Is Seidl's plan optimal for two electrons with a softened Coulomb repulsion?

On a continuous line, the unit cells from x = 0 to 9 have constant densities ρ = A 0.15, B 0.25, C 0.1, D 0.25, E 0.2, F 0.35, G 0.1, H 0.3, J 0.3. Pairs at distance d repel with w = 1/√(d² + 12.25). V is the least mean repulsion of any plan, a joint distribution of the 2 positions with density ρ.

Bounds on V are rounded outwards (lower ones down, upper ones up), and percentages come from the printed numbers. Numbers after “at least” are rounded down, and those after “within” up, as is the constant κ.

With ∫xρ = 9.85 and ∫x²ρ ≈ 61.87, the mean d² of a pair is at most 2(61.87 − 97.02/2) ≈ 26.7, which would need a fixed centre of mass. As w is falling and convex in d², V ≥ 0.160.

The running totals of ρ are 0.15, 0.4, 0.5, 0.75, 0.95, 1.3, 1.4, 1.7, 2. Seidl's plan puts particles where they reach t and t + 1, for t uniform in (0, 1), moving linearly through
t | positions | repulsion, at the unrounded positions
0 | 0, 5.14 | 0.161
0.15 | 1, 5.57 | 0.174
0.3 | 1.6, 6 | 0.178
0.4 | 2, 7 | 0.164
0.5 | 3, 7.33 | 0.180
0.7 | 3.8, 8 | 0.183
0.75 | 4, 8.17 | 0.184
0.95 | 5, 8.83 | 0.193
1 | 5.14, 9 | 0.192
Integrating over t gives V ≤ 0.17831049. The plan would be optimal if w were convex in d, but w is concave below d ≈ 2.47. The tangent at d = 4.46 stays under w down to 0, and using it on that stretch makes w convex and gives V ≥ 0.17813426. The two differ because neighbours come within 3.84.

A plan on cell centres becomes a continuous one, with the same distances, when all particles slide together across their cells. This one gives V ≤ 0.17987:
probability | cells | d | repulsion, rounded
0.15 | AF | 5 | 0.16385
0.15 | BF | 4 | 0.18814
0.1 | BG | 5 | 0.16385
0.1 | CH | 5 | 0.16385
0.2 | DH | 4 | 0.18814
0.05 | DJ | 5 | 0.16385
0.2 | EJ | 4 | 0.18814
0.05 | FJ | 3 | 0.21693

For a lower bound, take any plan and round each coordinate up or down at random, independently and without bias, to a mesh of spacing h. That adds a variance of h²/6 on average, so if w″ ≤ κ the repulsion rises by at most κh²/6 for each pair. Here w″ peaks at d² = 18.375, and κ = 0.00473 suffices. Whatever the plan, each cell's weight goes equally to its ends, giving node occupations m. So for any potential u on the nodes, the rounded plan costs at least the mesh bound, Σmu + min(repulsion − Σu), minimized over all their configurations. For h = 1, with an optimal u rounded:
x = 0, 1, 2, 3, 4, 5, 6, 7, 8, 9: m = 0.075, 0.2, 0.175, 0.175, 0.225, 0.275, 0.225, 0.2, 0.3, 0.15; u = 0, 0.0243, 0.0486, 0.07289, 0.09719, 0.12149, 0.09719, 0.07289, 0.0486, 0.0243
Rounded down, Σmu is 0.136069 and the minimum is 0.042354, with particles at 1 and 5.

Finer meshes, with upper bounds from sliding plans across cells of side h (the best of which stands for V in gap/V), give
h | nodes | mesh bound | κh²/6, rounded up | V ≥ | V ≤ | gap/V | time
1 | 10 | 0.17842 | 0.00079 | 0.17763 | 0.17987 | 1.3% | 0.01 s
1/2 | 19 | 0.17819 | 0.00020 | 0.17799 | 0.17887 | 0.49% | <0.01 s
1/4 | 37 | 0.178222 | 0.000050 | 0.178172 | 0.178467 | 0.17% | 0.02 s
1/8 | 73 | 0.178305 | 0.000013 | 0.178292 | 0.178329 | 0.021% | 0.03 s
1/16 | 145 | 0.1783049 | 0.0000031 | 0.1783018 | 0.1783132 | 0.0064% | 0.04 s
1/32 | 289 | 0.17830767 | 0.00000077 | 0.17830690 | 0.17830856 | 0.00093% | 0.1 s

In the finest mesh plan, particles can coincide, and the centre of mass has variance 1.8, against 1.8 in Seidl's. A particle's mean distance to its nearest neighbour, by its cell, is (uncertified)
cell | A | B | C | D | E | F | G | H | J
Seidl's plan | 4.86 | 4.57 | 4.67 | 4.25 | 4.00 | 4.55 | 4.70 | 4.40 | 4.00
mesh plan | 4.88 | 4.61 | 4.69 | 4.27 | 4.02 | 4.42 | 4.72 | 4.44 | 4.03

The best of these bounds are 0.17830690 ≤ V ≤ 0.17830856, so Seidl's plan is too high by at least 0.0010%. Changing the range in w = 1/√(d² + s), and taking the better of the mesh h = 1/16 and the bounds from Seidl's plan:
s | V ≥ | V ≤ | Seidl's plan | which is
1 | 0.2231 | 0.2232 | 0.2232 | optimal, as the tangent at d = 1.28 leaves w unchanged at all its distances
4 | 0.2079 | 0.2080 | 0.2080 | optimal, as the tangent at d = 2.55 leaves w unchanged at all its distances
30.25 | 0.14058 | 0.14059 | 0.14210 | too high by at least 1.0%
110.25 | 0.08645 | 0.08646 | 0.08784 | too high by at least 1.5%